Casimir bounds for Fe₁₁ as an 11-site fragment of the body-centred cubic lattice

All 11 sites are Fe³⁺ (s = 5/2). H = Σ J Sᵢ·Sⱼ over 19 bonds (model values, cm⁻¹):
J = 40 on 1–4, 3–6, 5–8, 7–9, 8–10, 8–11
J = 30 on 1–3, 2–8, 4–7, 6–9
J = 20 on 1–2, 1–5, 2–6, 2–7, 3–8, 4–8, 6–10, 7–11, 8–9
Bound E₀, the lowest of its 3.6×10⁸ energies, by splitting H into solvable pieces.

Bounds are rounded outwards (lower ones down, upper ones up). Gaps, the slack and its shares come from the printed numbers.

If H is a sum of pieces, E₀ is at least the sum of their lowest eigenvalues. S(A) sums the spins on the sites A, so S(A)² = Σ s(s+1) + 2Σ Sᵢ·Sⱼ. Two such spins of sizes a and b, coupled to c (written a ⊗ b → c), have S(A)·S(B) = [c(c+1) − a(a+1) − b(b+1)]/2. Images are under the 3 symmetries generated by (1 6 7)(3 9 4)(5 10 11).

Minimizing each bond, E₀ ≥ −9×20×(5/2)×(5/2 + 1) − 4×30×(5/2)×(5/2 + 1) − 6×40×(5/2)×(5/2 + 1) = −4725. That would need S₈·S(2,3,4,5,9,10,11) = −7×8.75 = −61.25, below its minimum −46.25.

A star is a site with some of its neighbours. A linear program shares the couplings among stars:
  10 S₈·S(3,4,5,9,10,11) ≥ −10×(5/2)×(15 + 1) = −400
  10 S₈·S(2,3,5,10,11) ≥ −10×(5/2)×(25/2 + 1) = −337.5; likewise S₈·S(2,4,5,10,11) and S₈·S(2,5,9,10,11)
  20 S₁·S(2,3,4,5) ≥ −20×(5/2)×(10 + 1) = −550; likewise S₆·S(2,3,9,10) and S₇·S(2,4,9,11)
  10 S₁·S(3,4) ≥ −10×(5/2)×(5 + 1) = −150; likewise S₆·S(3,9) and S₇·S(4,9)
  10 S₁·S₄ ≥ −10×(5/2)×(5/2 + 1) = −87.5; likewise S₃·S₆ and S₇·S₉
Pairs in several pieces get their full J: 20 + 10 = 30 on 1–3; 20 + 2×10 = 40 on 1–4; 3×10 = 30 on 2–8; 2×10 = 20 on 3–8; 4×10 = 40 on 5–8 (and pairs equivalent by symmetry). So E₀ ≥ −400 − 3×337.5 − 3×550 − 3×150 − 3×87.5 = −3775. Bicliques such as S(1,8)·S(2,3,4,5) gain nothing.

Any state's mean energy bounds E₀ from above. A collinear state with 2, 3, 4, 5, 9, 10, 11 down satisfies every bond and gives −6×250 − 4×187.5 − 9×125 = −3375. In a coupled state Sᵢ acts as gᵢS(A) (projection theorem), with g = 1 at first. Joining A to B adds the energy K times the product S(A)·S(B), where K = Σ J gᵢgⱼ over the bonds between them:
  Align S(2,3,4,5) to 10: g = 1/4.
  Align S(6,8) to 5: g = 1/2.
  Align S(9,11) to 5: g = 1/2.
  S₁ with S(2,3,4,5), 5/2 ⊗ 10 → 15/2: product (63.75 − 8.75 − 110)/2 = −27.5, K = 2×20×(1/4) + 30×(1/4) + 40×(1/4) = 27.5, energy −756.25; g scales by (8.75 − 27.5)/63.75 = −5/17 and 22/17.
  S(1…5) with S(9,11), 15/2 ⊗ 5 → 25/2: product (168.75 − 63.75 − 30)/2 = 37.5, K = 0, energy 0; g scales by (63.75 + 37.5)/168.75 = 3/5 and 2/5.
  S(1…5,9,11) with S₇, 25/2 ⊗ 5/2 → 10: product (110 − 168.75 − 8.75)/2 = −33.75, K = 20×(33/170) + 30×(33/170) + 40×(1/5) + 20×(1/5) = 369/17, energy −49815/68; g scales by (168.75 − 33.75)/110 = 27/22 and −5/22.
  S(1…5,7,9,11) with S₁₀, 10 ⊗ 5/2 → 25/2: product (168.75 − 110 − 8.75)/2 = 25, K = 0, energy 0; g scales by (110 + 25)/168.75 = 4/5 and 1/5.
  S(1…5,7,9,10,11) with S(6,8), 25/2 ⊗ 5 → 15/2: product (63.75 − 168.75 − 30)/2 = −67.5, K = 1707/55, energy −46089/22.
So E₀ ≤ −756.25 − 49815/68 − 46089/22 < −3583.7, with S = 15/2.

method | certified E₀ | relative gap to −3638.8
19 bonds | ≥ −4725.0 | 30%
+ 179 stars | ≥ −3775.0 | 3.7%
+ 39 bicliques | ≥ −3775.0 | 3.7%
+ mixtures of S(A)², S(B)², S(A)·S(B) on pairs, ≤ 6 connected sites, stars or bicliques (0.1 s) | ≥ −3775.0 | 3.7%
SDP, ⟨O†O⟩ ≥ 0 for O linear in the spins (19 moments, <0.1 s) | ≥ −4725.1 | 30%
SDP, O quadratic (533 moments, 0.7 s) | ≥ −3640.5 | 0.047%
collinear | ≤ −3375.0 | 7.2%
coupled | ≤ −3583.7 | 1.5%
matrix-product state (80 multiplets kept, S = 15/2, 4 s) | ≤ −3638.8 | 0

Uncertified ⟨Sᵢ·Sⱼ⟩, averaged over images, in the matrix-product state (coupled state in brackets): −6.58 (−6.62) on 1–2, −6.78 (−6.68) on 1–3, −7.10 (−6.69) on 1–4, −6.64 (−6.79) on 1–5, −6.54 (−6.43) on 2–8, −6.27 (−6.50) on 3–8, −6.76 (−6.60) on 5–8. The last split's slack, −3638.8 + 3775 = 136.2, divides among its pieces by how far their means in that state (from unrounded correlations) exceed their minima:
piece | mean | minimum | share with images
10 S₁·S₄ | −71 | −87.5 | 36%
10 S₁·S(3,4) | −138.7 | −150 | 25%
20 S₁·S(2,3,4,5) | −541.9 | −550 | 18%
10 S₈·S(2,3,5,10,11) | −331.0 | −337.5 | 14%
10 S₈·S(3,4,5,9,10,11) | −391.0 | −400 | 7%